Error bounds on the quadrupole moment Θ_xx of dibenzothiophene

Dibenzothiophene, C₁₂H₈S, has the SMILES c1ccc2c(c1)sc1ccccc12, whose order numbers its heavy atoms. It is held planar, with these (y, z) in Å and their images under y → −y: C1 (−3.49, 0.26), C2 (−2.99, −1.05), C3 (−1.61, −1.28), C4 (−0.73, −0.19), C5 (−1.24, 1.13), C6 (−2.62, 1.35), S7 (0, 2.32). Hydrogens lie on the outer bisectors, with C–H = 1.09 Å. Ĥ is the Coulomb Hamiltonian of 14 π electrons (82 more are frozen) in 10 orbitals: π₁² π₂² π₃² π₄² π₅² π₆² π₇² of Hartree–Fock (RHF) in 6-31G, and the lowest 3 of the 6 virtual π combinations closest to the STO-3G space. Its rounded integrals define a finite-basis problem, not the continuum one. Energies are in mEh, with totals counted from E(RHF) = −856.404 Eh. The Fock levels are π₁ −567 (15% each on C5 and C8), π₂ −499 (11% each on C6 and C9), π₃ −438 (40% on S7), π₄ −387 (16% each on C13 and C4), π₅ −352, π₆ −299 (17% each on C1 and C10), π₇ −292 (34% on S7), π₈ 168 (16% each on C1 and C10), π₉ 213 (14% each on C11 and C2) and π₁₀ 231 (14% each on C5 and C8). Percentages are uncertified weights of orbitals on atoms and, below, of vectors in excitations i → a of the RHF determinant (only the largest are listed).

ψ is the lowest of 2510 ¹A₁ states (in C₂v), and A is the quadrupole moment Θ_xx, ½Σq(3x² − r²) over all charges q, about the centre of nuclear charge (in ea₀²). Operators are projected on these states. Enclose ⟨A⟩ in ψ from the means E, a and standard deviations σ, Δ of Ĥ, A in trial states φ: the normalized Møller–Plesset wavefunctions through a given order. A sharp floor under the second level may be used. Bounds are rounded outwards. Widths are taken from the printed bounds; other table entries, intermediate steps and diagnostics use unrounded values.

As an exception, ratios quoted in the text come from the printed numbers. Bounds on sin θ and the margin after ± are rounded up, and the worst-case cos θ down.

The one-electron matrix of A has the rounded eigenvalues 0.21, 2.46, 3.82, 5.8, 6.66, 10.1, 14.92, 15.57, 18.68, 19.36, and the nuclei and frozen electrons add −143.26. Filling the unrounded ones from either end with 7 pairs gives A₋ = −55.4 ≤ A ≤ A₊ = 38.9. Shell by shell, RHF gives −143.260 (nuclei and frozen electrons) + 2×4.423 (π₁) + 2×11.115 (π₂) + 2×9.329 (π₃) + 2×10.438 (π₄) + 2×10.282 (π₅) + 2×10.124 (π₆) + 2×9.330 (π₇) ≈ −13.18. The determinant's Δ² = 2×5.23² (π₅ → π₉) + 2×5.13² (π₄ → π₈) + 2×4.33² (π₇ → π₁₀) + 2×2.60² (π₃ → π₁₀) + 2×0.966² (π₆ → π₉) + 2×0.924² (π₁ → π₁₀) + … ≈ 12.8², and its σ² = 205² is 9.9% π₅ π₇ → π₉ π₁₀, 7.3% π₆ π₇ → π₈ π₉ and 5.4% π₅ π₆ → π₈ π₁₀. The second ¹A₁ level (59% π₇ → π₈), rounded down, is β = 216. A verified Cholesky factorization of Ĥ − β plus a rank-one term proves that only ψ lies below it (this step needs the whole matrix, and is not timed below).

Write ψ = φ cos θ + χ sin θ, with χ ⊥ φ. Any admixture of levels above β adds to the spread of φ's energy, so (Temple, Eckart) tan θ ≤ σ/(β − E), which for order 1 is 70.42/(216 + 44.7): at worst, sin θ = 0.2608 and cos θ = 0.9653. If B ⪰ 0 has mean b in φ, Cauchy–Schwarz gives ⟨B⟩ ≥ ⟨ψ|B|φ⟩²/b ≥ (b cos θ − Δ sin θ)²/b for a positive bracket (Weinhold). Here a = −13.13 and Δ = 11.53. For B = A + 55.4 the bracket is 42.27×0.9653 − 11.53×0.2608 = 37.80, so ⟨A⟩ ≥ −55.4 + 37.80²/42.27 ≈ −21.6. For B = 38.9 − A the bracket is 52.03×0.9653 − 11.53×0.2608 = 47.22, so ⟨A⟩ ≤ 38.9 − 47.22²/52.03 ≈ −3.9. Without Δ, the bound a ± (A₊ − A₋) sin θ = −13.13 ± 24.6 is 2.8 times as wide.

The same steps for each trial state, with the milliseconds taken to find it, give:
φ | dimension | ms | E | σ | a | Δ | sin θ ≤ | lower | upper
RHF | 1 | <0.1 | 0.0 | 205 | −13.18 | 12.8 | 0.689 | −44.2 | 22.8
order 1 | 133 | 4 | −44.7 | 70.4 | −13.13 | 11.5 | 0.261 | −21.6 | −3.9
order 2 | 1518 | 7 | −49.9 | 30.7 | −13.13 | 11.2 | 0.115 | −16.3 | −9.9
order 3 | 2510 | 9 | −50.9 | 14.2 | −13.12 | 11.1 | 0.0532 | −14.5 | −11.8
order 4 | 2510 | 11 | −51.1 | 6.75 | −13.12 | 11.1 | 0.0253 | −13.7 | −12.5
order 6 | 2510 | 16 | −51.2 | 1.55 | −13.11 | 11.0 | 0.00580 | −13.25 | −12.98
order 8 | 2510 | 20 | −51.2 | 0.350 | −13.111 | 11.0 | 0.00131 | −13.140 | −13.082

The RHF value, −13.17904, is first excluded by order 8, and that proves that correlation in this space raises ⟨A⟩ by 0.039 to 0.098 ea₀². ⟨A⟩ is negative, as order 1 is the first to prove. The width at order 8 is 86% of 0.0678, the distance from RHF's −13.1790 to the uncertified true −13.1112.

Diagonalization (uncertified) gives E₀ = −51.17 and ⟨A⟩ = −13.1112, and locates the slack. For some of the trial states, the table compares the bound on sin θ that an exact E₀ would allow with the true value, and then shows what the error χ is made of and how much it changes ⟨A⟩:
φ | E − E₀ | Eckart's √((E − E₀)/(β − E₀)) | true sin θ | χ | unsigned cosine of χ and (A − a)φ | linear term, sin 2θ ⟨χ, Aφ⟩ | ⟨A⟩ − a
order 1 | 6.4 | 0.16 | 0.097 | 79% doubles | 0.0063 | −0.014 | 0.015
order 2 | 1.2 | 0.069 | 0.044 | 71% doubles | 0.014 | 0.013 | 0.019
order 3 | 0.26 | 0.032 | 0.020 | 64% doubles | 0.023 | 0.010 | 0.011
order 4 | 0.057 | 0.015 | 0.0093 | 57% doubles | 0.022 | 0.0046 | 0.0049
order 6 | 0.0028 | 0.0033 | 0.0020 | 44% doubles | 0.0034 | 0.00015 | 0.00016

At order 2, the bound on sin θ is 2.6 times the truth: it allows for an error only 267 above E₀, while the root-mean-square excitation is 704. For order 2, (A − a)φ is 93% singles and χ mainly doubles, and taking the two as parallel overstates the linear term 71-fold.

With order 8's sin θ ≤ 0.00131, other observables are bounded too:
observable | range | RHF | a | Δ | lower | upper
dipole moment μ_z, Σqz over all charges q, about the centre of nuclear charge (in D) | [−31.7, 41.1] | −1.39 | −1.458 | 7.73 | −1.478 | −1.437
spatial extent, Σr² over the 14 active electrons, about the centre of nuclear charge (in a₀²) | [263, 451] | 361.22 | 360.98 | 22.1 | 360.91 | 361.04